N–H stretches of 5-aminooxazole with 4 quanta

In 5-aminooxazole (SMILES Nc1cnco1), take 2 N–H bonds that share their N atom, namely those of the NH₂ group, and no other motion. With Δrᵢ a bond's extension and Morse parameters a = (2.13, 2.15) Å⁻¹, let xᵢ = aᵢΔrᵢ ∈ ℝ, pᵢ = −i∂/∂xᵢ and yᵢ = 1 − exp(−xᵢ). Masses, angles and B3LYP/def2-SVP force constants, rounded, give in cm⁻¹

H = 81.3p₁² + 82.9p₂² − 4.16p₁p₂ + 40700y₁² + 39300y₂² − 240y₁y₂.

With eigenvalues E₀ ≤ E₁ ≤ … counted by multiplicity, enclose the cluster E₁₀ to E₁₄, in which the bonds share 4 quanta. All claims are about this model, not about experiment.

Bounds, including derived ones and the highest Ritz value, are rounded outwards (lower ones down, upper ones up), and the fraction paid for each cross term is rounded up. Percentages come from the printed numbers.

Uncoupled, the Morse levels are 3638.082(v + ½) − 81.3(v + ½)² for bond 1 and 3609.970(v + ½) − 82.9(v + ½)² for bond 2. In products of those states the cluster's diagonal energies are 16508.2 for |40⟩; 16963.2 for |31⟩; 17090.8 for |22⟩; 16891.0 for |13⟩; 16363.7 for |04⟩. Moving one quantum gives elements such as ⟨40|H|31⟩ = −85.2, ⟨31|H|22⟩ = −104.8, ⟨22|H|13⟩ = −104.6 and ⟨13|H|04⟩ = −84.9; for harmonic bonds 1 and 2 with a single quantum it would be −2.08·22.07 − 120/22.07 = −51.3, where 22.07 is the geometric mean of √(40700/81.3) and √(39300/82.9). The eigenvalues of this block are the usual local-mode estimate, and are not bounds.

To count levels, pay for each cross term out of its two squares (2|ab| ≤ a² + b²). That leaves 0.974 of the pᵢ² terms and 0.996 of the yᵢ² terms, so H is at least a sum of Morse oscillators with levels 3583.287(v + ½) − 79.1862(v + ½)² for bond 1 and 3555.598(v + ½) − 80.7446(v + ½)² for bond 2. It gives E₁₀ ≥ 16136.9, which is 212 too low. But it has just 15 states with at most 4 quanta, and the lowest of the others, |05⟩, proves E₁₅ ≥ 18885.1.

That is 1704 above the highest Ritz value in those 15 products, 17180.83, so Temple's inequality, with that Ritz vector's variance, gives E₁₄ ≥ 17174.15. For the other levels it would divide by spacings inside the cluster. Lehmann's method needs only the outer gap: if (H − λ)(H − 18885.1) is negative on a j-dimensional space, then E_(15−j) > λ. The table gives the distance between Lehmann's and Ritz's bounds before rounding (but with their floating-point margins), for three levels and for the widest in the cluster, which is also given relative to the cluster's spread of 830.

quanta in the basis | functions | E₀ | E₁₀ | E₁₄ | widest | widest/spread | time
≤ 4 | 15 | 7.5×10⁻⁵ | 2.8 | 6.7 | 7.3 | 0.88% | 20 ms
≤ 6 | 28 | 1.6×10⁻⁶ | 0.56 | 0.44 | 1.4 | 0.17% | 20 ms
≤ 8 | 45 | 4.6×10⁻⁷ | 0.021 | 0.013 | 0.040 | 0.0048% | 40 ms
≤ 10 | 66 | 5.3×10⁻⁷ | 0.0013 | 0.00058 | 0.0016 | 0.00019% | 30 ms

The best enclosures are 3582.63298 ≤ E₀ ≤ 3582.63299 and the following. The last column is the Ritz state's weight on products with all quanta in one bond, uncertified.

level | enclosure | block's eigenvalue | which is | weight
E₁₀ | [16348.8858, 16348.8872] | 16349.744 | too high | 0.97
E₁₁ | [16490.8261, 16490.8274] | 16491.714 | too high | 0.96
E₁₂ | [16838.4996, 16838.5014] | 16840.00 | too high | 0.03
E₁₃ | [16953.8847, 16953.8860] | 16955.50 | too high | 0.03
E₁₄ | [17178.6794, 17178.6801] | 17179.97 | too high | 0.003

The same calculation encloses the lower clusters. The lowest 2 levels of a cluster span [100.73, 100.74] with 1 quantum, [74.619, 74.620] with 2, [99.800, 99.801] with 3 and [141.93, 141.95] with 4.

Gaps and ratios use the printed bounds unless stated. Intermediate decimals and uncertified values are each rounded from full precision.